5 + 3 + 1 unequal charges on the sphere S² with the inverse-cube repulsion 1/r³

9 classical particles lie on the unit sphere in ℝ³: 5 of kind A with charge q = 1, 3 of kind B with charge q = 3 and 1 of kind C with charge q = 10. A pair at chord distance r has the energy qq′ times 1/r³. Enclose the lowest total energy E₀.

Bounds are rounded outwards (lower ones down, upper ones up). Unless stated otherwise, gaps come from the printed bounds, and shares of the gap are rounded so that they add up.

With t = x·y = 1 − r²/2, two unit charges have f(t) = 1/(2 − 2t)^(3/2). The zonal polynomials of S² are P₁ = t, P₂ = (3t² − 1)/2, P₃ = (5t³ − 3t)/2, P₄ = (35t⁴ − 30t² + 3)/8, … By the addition theorem, Σ_ij z_i z_j P_k(t_ij) ≥ 0 for any weights z.

First take z = q. Then any h = Σ c_k P_k ≤ f with c₁, c₂, … ≥ 0 gives E₀ ≥ [576c₀ − 132h(1)]/2, as Σq = 24 and Σq² = 132. That is the Delsarte–Yudin problem for M = 48/11 ≈ 4.364 equal particles. If their low multipoles vanished, a particle's partners would have Σ t^j = M⟨t^j⟩ − 1, with the uniform average ⟨t^j⟩, that is −1, 0.4545, −1, … The best h of degree m touches f at the nodes t of their Gauss or Radau rule, with weights w, and proves 66 Σ w f. The table uses the unrounded t and w.
m | t (w) | f(t) | lower bound
1 | −11/37 (3.36) | 0.2393 | 53.1
2 | −1 (0.29), −3/13 (3.07) | 0.1250, 0.2589 | 54.9

A single h touches f at the same t for all pairs, whatever their charges. Instead give pairs of the kinds a and b their own h_ab = c_ab + Σ G_k[a, b] P_k ≤ f. If the matrices G_k are positive semidefinite, each multipole term T_k = ½ Σ_ij q_i q_j G_k[a_i, a_j] P_k(t_ij) is nonnegative, and E is a constant plus Σ_pairs qq′(f − h_ab) + Σ T_k. A certificate of degree 3, checked in interval arithmetic, is
h_AA = 0.7227 + 1.373 P₁ + 1.1811 P₂ + 0.6172 P₃
h_AB = 0.65038 + 1.0046 P₁ + 0.6881 P₂ + 0.2628 P₃
h_AC = 0.45769 + 0.529 P₁ + 0.2091 P₂ + 0.0128 P₃
h_BB = 0.55541 + 0.7353 P₁ + 0.4091 P₂ + 0.112 P₃
h_BC = 0.39667 + 0.3871 P₁ + 0.1209 P₂ + 0.0055 P₃
The lone C has no pair of its own, and G_k[C, C] = 0.2039, 0.0372, 0.0003. The G_k pass an exact positivity test, with determinants 2.6×10⁻⁸, 7.6×10⁻⁷, 6.3×10⁻¹⁰. The constant is qq′c_ab for each pair, less ½q² Σ_k G_k[a, a] for each particle:
E₀ ≥ 10 × 0.7227 + 45 × 0.65038 + 50 × 0.45769 + 27 × 0.55541 + 90 × 0.39667 − 2.5 × 3.1713 − 13.5 × 1.2564 − 50 × 0.2414 = 73.11532.

Semidefinite programs give the best certificates. The middle columns are the dual optimum's nearest shell with at least 0.05 partners, as t (partners), and are uncertified.
degree | A around A | A around B | A around C | B around B | B around C | lower bound | seconds
1 | 0.079 (4) | −0.011 (5) | −0.285 (5) | −0.111 (2) | −0.411 (3) | 58.9 | 0.07
2 | 0.388 (2.22) | 0.255 (4.26) | −0.132 (5) | 0.093 (1.68) | −0.387 (2.31) | 68.67 | 0.1
3 | 0.541 (2.08) | 0.357 (2.83) | −0.033 (4.97) | 0.115 (1.99) | −0.307 (1.92) | 73.13 | 0.1
4 | 0.57 (1.2) | 0.375 (3.15) | 0.064 (4.74) | 0.123 (1.77) | −0.357 (1.56) | 74.254 | 0.2
7 | 0.548 (1.29) | 0.382 (3.08) | 0.07 (4.54) | 0.143 (1.68) | −0.312 (1.44) | 74.419 | 0.4
14 | 0.548 (1.29) | 0.382 (3.09) | 0.07 (4.54) | 0.143 (1.67) | −0.313 (1.45) | 74.419 | 0.6

The best of 800 numerical descents (point group Cs) has its nearest pairs in these ranges (up to four in a row).
pairs | t (partners) | energy of all such pairs
A around A | 0.62 (0.8), 0.54 (0.4), −0.22 (0.4), −0.36 (0.8) | 5.500
A around B | 0.46 to 0.37 (2.67), 0.31 (0.67), −0.41 (0.67), −0.53 (0.33) | 25.524
A around C | 0.08 to 0.07 (2), −0.02 (2), −0.79 (1) | 16.297
B around B | 0.04 (1.33), −0.57 (0.67) | 8.438
B around C | −0.26 (2), −0.88 (1) | 19.185
So 74.419 ≤ E₀ ≤ 74.944. Relative to the upper bound, the gap is 27% with a single h of degree 2, and with matrices 21% at degree 1, 8.4% at 2, 2.4% at 3, 0.92% at 4, 0.70% at 7 and 0.70% at 14.

From unrounded values, the last gap comes from f − h on AB pairs (34%), f − h on BB pairs (13%), f − h on AA pairs (13%), f − h on AC pairs (10%) and other terms, each no larger (30% in all). In the degree-14 certificate, the top eigenvectors of G₁, G₂, …, times the charges, weight a C 3.67, 1.63, 0.0008, −1.35, −0.72 times as much as an A, against the charge ratio 10.